Stability against breakup of charges (−1, −1, −1, +4) of masses (10, 10, 10, 1) in a plane

Four point charges move in a continuous plane, with H = Σ pᵢ²/2mᵢ + Σᵢ<ⱼ qᵢqⱼ/rᵢⱼ and ħ = 1. Particles 1 to 4 have charges −1, −1, −1, +4 and masses 10, 10, 10, 1. E is the bottom of the spectrum, at zero total momentum. No exclusion principle is imposed, as if identical particles were bosons or all had different internal states. Labels such as 14 name groups of particles. Is there a bound state, and by how much?

All bounds are rounded outwards (lower ones down, upper ones up). Percentages come from the printed numbers and, except the first trial function's, are rounded down.

By the HVZ theorem the continuum starts at the lowest breakup into two fragments. A trial energy proves binding only against lower bounds on those. A fragment with no attraction counts as 0, and a pair with attraction −g/r and ν = 1/mᵢ + 1/mⱼ has −2g²/ν. Triples are bounded below by a verified local energy (Barta) or by their pairs. Upper bounds come from Gaussians or from their own breakups. Rounded outwards:
14, 24, 34: g = 4, ν = 1.1, energy [−29.091, −29.090]
124, 134, 234: [−60.726, −60.519], at least 100% below its pair 14

The breakups, up to symmetry, are:
fragments | their charges | energy
124 + 3 | +2, −1 | [−60.726, −60.519]
12 + 34 | −2, +3 | [−29.091, −29.090]
123 + 4 | −3, +4 | 0
The lowest is 124 + 3. If the lowest breakup has oppositely charged fragments, their 1/r tail binds them. Here every breakup is of that type. So the system is bound whatever a trial function gives.

A first trial function is exp(−Σ aᵢⱼrᵢⱼ²), with a₁₄ = a₂₄ = a₃₄ = 14 and the rest zero. Its kinetic energy is Σaν ≈ (3 × 14 × 1.1) ≈ 46.2. Each ⟨1/r⟩ is √(2π/Ω), where Ω is the pair's resistance in a network of conductances aᵢⱼ: Ω₁₂ = Ω₁₃ = Ω₂₃ = 0.1429, Ω₁₄ = Ω₂₄ = Ω₃₄ = 0.07143. The potential energy is 3 × 6.631 − 12 × 9.379 ≈ −92.7. The total, about −46.5, is 23% short of −60.726.

Sums of such Gaussians, symmetrized and with every aᵢⱼ locally optimized as a random search adds terms, under a growing cap on their widths, give in ball arithmetic the upper bounds U. Margins are relative, and rounded down.
Gaussians | U | margin below −60.726 | below −60.519 (no proof) | seconds
1 | −72.4 | 19.2% | 19.6% | 0.03
3 | −82.4 | 35.6% | 36.1% | 0.1
8 | −84.1 | 38.4% | 38.9% | 0.4
20 | −84.282 | 38.7% | 39.2% | 1.5
60 | −84.299 | 38.8% | 39.2% | 5.0
200 | −84.300 | 38.8% | 39.2% | 17

U first passes −60.726 with one Gaussian. The system is bound, by at least 23.5. A separate splitting of H into triples gives E ≥ −91.35, so the binding energy is at most 30.9.

In the last trial state (⟨1/r⟩ is rounded so as to raise the energy, and ⟨r⟩ is uncertified):
pairs | qᵢqⱼ | ⟨1/r⟩ | ⟨r⟩ | ⟨r⟩ of the pair alone
12, 13, 23 | +1 | 13.046 | 0.116 | –
14, 24, 34 | −4 | 17.311 | 0.107 | 0.138